Is Seidl's plan optimal for three electrons with a softened Coulomb repulsion?

On a continuous line, the unit cells from x = 0 to 10 have constant densities ρ = A 0.4, B 0.45, C 0.3, D 0.15, E 0.1, F 0.25, G 0.4, H 0.45, J 0.35, K 0.15. Pairs at distance d repel with w = 1/√(d² + 6.25). V is the least mean repulsion of any plan, a joint distribution of the 3 positions with density ρ.

Bounds on V are rounded outwards (lower ones down, upper ones up), and percentages come from the printed numbers. Numbers after “at least” are rounded down, and those after “within” up, as is the constant κ.

With ∫xρ = 14.35 and ∫x²ρ = 95.70, the mean d² of a pair is at most (95.70 − 205.92/3) ≈ 27.1, which would need a fixed centre of mass. As w is falling and convex in d², V ≥ 0.519.

The running totals of ρ are 0.4, 0.85, 1.15, 1.3, 1.4, 1.65, 2.05, 2.5, 2.85, 3. Seidl's plan puts particles where they reach t, t + 1 and t + 2, for t uniform in (0, 1), moving linearly through
t | positions | repulsion, at the unrounded positions
0 | 0, 2.5, 6.88 | 0.618
0.05 | 0.13, 2.67, 7 | 0.617
0.15 | 0.38, 3, 7.22 | 0.617
0.3 | 0.75, 4, 7.56 | 0.612
0.4 | 1, 5, 7.78 | 0.618
0.5 | 1.22, 5.4, 8 | 0.621
0.65 | 1.56, 6, 8.43 | 0.620
0.85 | 2, 6.5, 9 | 0.612
1 | 2.5, 6.88, 10 | 0.575
Integrating over t gives V ≤ 0.6130139. The plan would be optimal if w were convex in d, but w is concave below d ≈ 1.77. The tangent at d = 3.19 stays under w down to 0, and using it on that stretch makes w convex and gives V ≥ 0.6110761. The two differ because neighbours come within 2.43.

A plan on cell centres becomes a continuous one, with the same distances, when all particles slide together across their cells. This one gives V ≤ 0.6209:
probability | cells | d | repulsion, rounded
0.05 | ACG | 2, 6, 4 | 0.3123 + 0.1538 + 0.2120 = 0.6781
0.1 | ACH | 2, 7, 5 | 0.3123 + 0.1345 + 0.1789 = 0.6257
0.15 | ADH | 3, 7, 4 | 0.2561 + 0.1345 + 0.2120 = 0.6026
0.1 | AEH | 4, 7, 3 | 0.2120 + 0.1345 + 0.2561 = 0.6026
0.1 | BFH | 4, 6, 2 | 0.2120 + 0.1538 + 0.3123 = 0.6781
0.15 | BFJ | 4, 7, 3 | 0.2120 + 0.1345 + 0.2561 = 0.6026
0.2 | BGJ | 5, 7, 2 | 0.1789 + 0.1345 + 0.3123 = 0.6257
0.15 | CGK | 4, 7, 3 | 0.2120 + 0.1345 + 0.2561 = 0.6026

For a lower bound, take any plan and round each coordinate up or down at random, independently and without bias, to a mesh of spacing h. That adds a variance of h²/6 on average, so if w″ ≤ κ the repulsion rises by at most κh²/6 for each pair, or κh²/2 in all. Here w″ peaks at d² = 9.375, and κ = 0.013 suffices. Whatever the plan, each cell's weight goes equally to its ends, giving node occupations m. So for any potential u on the nodes, the rounded plan costs at least the mesh bound, Σmu + min(repulsion − Σu), minimized over all their configurations. For h = 1, with an optimal u rounded:
x = 0, 1, 2, 3, 4, 5, 6, 7, 8, 9, 10: m = 0.2, 0.425, 0.375, 0.225, 0.125, 0.175, 0.325, 0.425, 0.4, 0.25, 0.075; u = 0.0715, 0.1471, 0.1995, 0.1763, 0.1572, 0.1572, 0.1803, 0.2035, 0.1471, 0.0715, 0
Rounded down, Σmu is 0.46025 and the minimum is 0.15120, with particles at 1, 4 and 8.

Finer meshes, with upper bounds from sliding plans across cells of side h (the best of which stands for V in gap/V), give
h | nodes | mesh bound | κh²/2, rounded up | V ≥ | V ≤ | gap/V | time
1 | 11 | 0.6114 | 0.0065 | 0.6049 | 0.6209 | 2.6% | 0.02 s
1/2 | 21 | 0.61314 | 0.00163 | 0.61151 | 0.61442 | 0.47% | 0.02 s
1/4 | 41 | 0.61290 | 0.00041 | 0.61249 | 0.61343 | 0.15% | 0.03 s
1/8 | 81 | 0.613039 | 0.000102 | 0.612937 | 0.613067 | 0.021% | 0.09 s
1/16 | 161 | 0.613020 | 0.000026 | 0.612994 | 0.613027 | 0.0054% | 0.4 s
1/32 | 321 | 0.6130153 | 0.0000064 | 0.6130089 | 0.6130172 | 0.0014% | 3 s

The best of these bounds are 0.6130089 ≤ V ≤ 0.6130139, so Seidl's plan is within 0.00082%, but not proved optimal. Changing the range in w = 1/√(d² + s), and taking the better of the mesh h = 1/16 and the bounds from Seidl's plan:
s | V ≥ | V ≤ | Seidl's plan | which is
1 | 0.7248 | 0.7249 | 0.7249 | optimal, as the tangent at d = 1.28 leaves w unchanged at all its distances
2.25 | 0.6912 | 0.6913 | 0.6913 | optimal, as the tangent at d = 1.91 leaves w unchanged at all its distances
16 | 0.50279 | 0.50282 | 0.50483 | too high by at least 0.39%
56.25 | 0.3361 | 0.3362 | 0.3398 | too high by at least 1.0%